Cluster expansion of a lattice gas on the sodalite net: how to share the energy among clusters

The infinite sodalite net has sites (2,1,0), (1,2,0), (2,0,1), (0,2,1), (1,0,2), (0,1,2), repeated with periods (2,2,2), (2,−2,2) and (−2,2,2), with metric R² = x² + y² + z². Each site has an occupation n = 0 or 1, and H = Σ V nᵢnⱼ + Σ W nᵢnⱼnₖ − Σ μ nᵢ, counting each pair once, with couplings labelled by symmetry class. W₁ acts on every image of the right triangle (2,−1,0), (2,1,0), (2,0,1) (2 per site). W₂ acts on every image of the triangle (2,1,0), (1,2,0), (2,0,1) (4 per site).

class | R² | example | pairs per site
1 | 2 | (2,1,0) to (1,2,0) | 2
2 | 4 | (2,−1,0) to (2,1,0) | 1

Bound the ground-state energy per site, E₀, for (V₁, V₂, W₁, W₂, μ) = (6, 4, −1, −2, 3), (4, 2, 1, 1, 15) and (8, 3, 2, −1, 39).

With spatial averages θ = ⟨n⟩, P = ⟨nᵢnⱼ⟩ and T = ⟨nᵢnⱼnₖ⟩, the energy per site is E = 2V₁P₁ + V₂P₂ + 2W₁T₁ + 4W₂T₂ − μθ. If a cluster's energy ε averages to E over its symmetry images, then E₀ ≥ min ε. Equal shares divide each coefficient by the number of such terms in the cluster. Optimized shares, from a linear program, move weight between terms that are congruent under the lattice's symmetries. Consistent marginals also allow differences of congruent products that are not in H, which average to zero too. Every bound is checked exactly on all states. The clusters need not be nested, and a site's letter also stands for its value.

sites | cluster | terms in θ, P₁, P₂, T₁, T₂ | states up to symmetry
5 | a (2,0,−1), b (2,1,0), c (1,2,0), d (3,2,0), e (2,0,1) | 5, 4, 2, 2, 4 | 12
7 | a (2,0,−1), b (2,−1,0), c (2,1,0), d (1,2,0), e (3,2,0), f (2,3,0), g (2,0,1) | 7, 8, 4, 8, 4 | 42
8 | a (2,0,−1), b (2,−1,0), c (2,1,0), d (1,2,0), e (3,2,0), f (2,0,1), g (1,0,2), k (3,0,2) | 8, 8, 4, 6, 8 | 88
11 | a (2,0,−1), b (2,4,−1), c (1,−2,0), d (3,−2,0), e (2,−1,0), f (2,1,0), g (1,2,0), k (3,2,0), l (2,3,0), m (2,0,1), o (2,4,1) | 11, 12, 6, 10, 12 | 420
12 | a (1,0,−2), b (3,0,−2), c (2,0,−1), d (1,−2,0), e (3,−2,0), f (2,−1,0), g (2,1,0), k (1,2,0), l (3,2,0), m (2,0,1), o (1,0,2), p (3,0,2) | 12, 12, 6, 8, 16 | 378

The 7-site cluster can be checked by hand. The table below lists its states up to symmetry, with their sums of the terms in θ, P₁, P₂, T₁, T₂, and their energies.
For (6, 4, −1, −2, 3), equal shares for (θ, P₁, P₂, T₁, T₂) are (−3/7, 3/2, 1, −1/4, −2), which gives ε₁ ≥ −37/14. Adding (3/56)(a + d + e + g) + (3/56)(b + f) − (9/28)c − (1/2)(ab + bg + df + ef) + (1/2)(ac + cd + ce + cg), which averages to 0, gives ε₁′ ≥ −3/4.
For (4, 2, 1, 1, 15), equal shares are (−15/7, 1, 1/2, 1/4, 1), which gives ε₂ ≥ −53/7. Adding (1/28)(a + d + e + g) − (1/7)c + (13/28)(ag + de) − (13/28)(bc + cf), which averages to 0, gives ε₂′ ≥ −13/2.
For (8, 3, 2, −1, 39), equal shares are (−39/7, 2, 3/4, 1/2, −1), which gives ε₃ ≥ −321/14. Adding (53/56)(ag + de) − (53/56)(bc + cf) + (11/28)(abg + def) − (11/28)(acg + cde), which averages to 0, gives ε₃′ ≥ −81/4.

abcdefg | sums of its terms | 28ε₁ | 8ε₁′ | 28ε₂ | 28ε₂′ | 28ε₃ | 56ε₃′
0000000 | 0, 0, 0, 0, 0 | 0 | 0 | 0 | 0 | 0 | 0
0000001 | 1, 0, 0, 0, 0 | −12 | −3 | −60 | −59 | −156 | −312
0000010 | 1, 0, 0, 0, 0 | −12 | −3 | −60 | −60 | −156 | −312
0000011 | 2, 0, 0, 0, 0 | −24 | −6 | −120 | −119 | −312 | −624
0000101 | 2, 0, 0, 0, 0 | −24 | −6 | −120 | −118 | −312 | −624
0000110 | 2, 1, 0, 0, 0 | 18 | 2 | −92 | −91 | −256 | −512
0000111 | 3, 1, 0, 0, 0 | 6 | −1 | −152 | −150 | −412 | −824
0001100 | 2, 0, 1, 0, 0 | 4 | 2 | −106 | −91 | −291 | −529
0001101 | 3, 0, 1, 0, 0 | −8 | −1 | −166 | −150 | −447 | −841
0001110 | 3, 2, 1, 1, 0 | 69 | 13 | −103 | −88 | −321 | −567
0001111 | 4, 2, 1, 1, 0 | 57 | 10 | −163 | −147 | −477 | −879
0010000 | 1, 0, 0, 0, 0 | −12 | −6 | −60 | −64 | −156 | −312
0010001 | 2, 1, 0, 0, 0 | 18 | 7 | −92 | −95 | −256 | −512
0010010 | 2, 0, 1, 0, 0 | 4 | −1 | −106 | −123 | −291 | −635
0010011 | 3, 1, 1, 0, 0 | 34 | 12 | −138 | −154 | −391 | −835
0010101 | 3, 2, 0, 0, 1 | −8 | 4 | −96 | −98 | −384 | −768
0010110 | 3, 2, 1, 1, 0 | 69 | 18 | −103 | −119 | −321 | −695
0010111 | 4, 3, 1, 1, 1 | 43 | 15 | −107 | −122 | −449 | −951
0011100 | 3, 2, 1, 1, 0 | 69 | 26 | −103 | −92 | −321 | −611
0011101 | 4, 3, 1, 1, 2 | −13 | 7 | −79 | −67 | −477 | −923
0011110 | 4, 4, 2, 4, 0 | 148 | 41 | −72 | −74 | −302 | −604
0011111 | 5, 5, 2, 4, 2 | 66 | 22 | −48 | −49 | −458 | −916
0100010 | 2, 0, 0, 0, 0 | −24 | −6 | −120 | −120 | −312 | −624
0100011 | 3, 1, 0, 0, 0 | 6 | −1 | −152 | −151 | −412 | −824
0100111 | 4, 2, 0, 0, 0 | 36 | 4 | −184 | −182 | −512 | −1024
0101100 | 3, 0, 1, 0, 0 | −8 | −1 | −166 | −151 | −447 | −841
0101101 | 4, 1, 1, 0, 0 | 22 | 4 | −198 | −182 | −547 | −1041
0101110 | 4, 2, 1, 1, 0 | 57 | 10 | −163 | −148 | −477 | −879
0101111 | 5, 3, 1, 1, 0 | 87 | 15 | −195 | −179 | −577 | −1079
0110010 | 3, 0, 2, 0, 0 | 20 | 4 | −152 | −182 | −426 | −958
0110011 | 4, 2, 2, 1, 0 | 85 | 23 | −149 | −178 | −456 | −1018
0110111 | 5, 4, 2, 2, 1 | 94 | 26 | −118 | −146 | −514 | −1134
0111100 | 4, 2, 2, 1, 0 | 85 | 31 | −149 | −151 | −456 | −934
0111101 | 5, 4, 2, 2, 2 | 38 | 18 | −90 | −91 | −542 | −1106
0111110 | 5, 4, 3, 4, 0 | 164 | 46 | −118 | −133 | −437 | −927
0111111 | 6, 6, 3, 5, 2 | 117 | 33 | −59 | −73 | −523 | −1099
1001101 | 4, 0, 2, 0, 0 | 8 | 4 | −212 | −182 | −582 | −1058
1001111 | 5, 2, 2, 1, 0 | 73 | 15 | −209 | −179 | −612 | −1096
1011101 | 5, 4, 2, 2, 4 | −74 | −6 | −34 | −8 | −598 | −1134
1011111 | 6, 6, 3, 5, 4 | 5 | 9 | −3 | 10 | −579 | −1127
1101111 | 6, 4, 2, 2, 0 | 138 | 26 | −206 | −176 | −642 | −1134
1111111 | 7, 8, 4, 8, 4 | 84 | 24 | 28 | 28 | −560 | −1120

For (6, 4, −1, −2, 3), take particles only at (3,2,0), (0,1,2), (2,0,3), with periods (4,0,0), (0,4,0), (0,0,4) (12-site cell, space group R32). Its moments (θ, P₁, P₂, T₁, T₂) are (1/4, 0, 0, 0, 0), so E₀ ≤ −3/4. The table gives a lowest state of each cluster under equal shares, and its lower bounds. Gaps, in brackets, are relative to the ordering energy (a uniformly random configuration’s energy minus this one’s), 5/4 + 3/4 = 2. Consistent marginals gain nothing over optimized shares on these clusters.

sites | lowest state | equal | optimized
5 | 00011 | −6/5 (23%) | −1 (13%)
7 | 1011101 | −37/14 (95%) | −3/4
8 | 01001001 | −9/8 (19%) | −3/4
11 | 00010001011 | −12/11 (17%) | −3/4
12 | 001010001001 | −1 (13%) | −3/4

So E₀ = −3/4. On 5 sites equal shares pick 00011, which, averaged over the cluster's symmetries, gives ⟨b⟩ = 0 but ⟨a⟩ = 1/2, although these are congruent.

For (4, 2, 1, 1, 15), take particles only at (1,2,0), (3,2,0), (2,0,1), (0,1,2), (0,3,2), (2,0,3), with periods (4,0,0), (0,4,0), (0,0,4) (12-site cell, space group Pm-3n). Its moments are (1/2, 0, 1/2, 0, 0), so E₀ ≤ −13/2. Gaps, in brackets, are relative to the ordering energy, −17/4 + 13/2 = 9/4. Consistent marginals gain nothing over optimized shares on these clusters.

sites | lowest state | equal | optimized
5 | 10111 | −10 (156%) | −46/7 (3.2%)
7 | 1001101 | −53/7 (48%) | −13/2
8 | 11011011 | −37/4 (122%) | −13/2
11 | 11110011011 | −316/33 (137%) | −13/2
12 | 110110011011 | −26/3 (96%) | −13/2

So E₀ = −13/2.

For (8, 3, 2, −1, 39), take vacancies only at (2,1,0), (1,0,2), (0,2,3), with periods (4,0,0), (0,4,0), (0,0,4) (12-site cell, space group R32). Its moments are (3/4, 1/2, 1/2, 1/4, 3/8), so E₀ ≤ −81/4. Gaps, in brackets, are relative to the ordering energy, −59/4 + 81/4 = 11/2. Consistent marginals gain nothing over optimized shares on these clusters.

sites | lowest state | equal | optimized
5 | 10111 | −141/5 (145%) | −61/3 (1.5%)
7 | 1101111 | −321/14 (49%) | −81/4
8 | 11011011 | −103/4 (100%) | −81/4
11 | 11110011011 | −290/11 (111%) | −81/4
12 | 110110011111 | −289/12 (70%) | −81/4

So E₀ = −81/4.

The linear programs for the two largest clusters took 0.2 s on 11 sites and 0.1 s on 12 sites.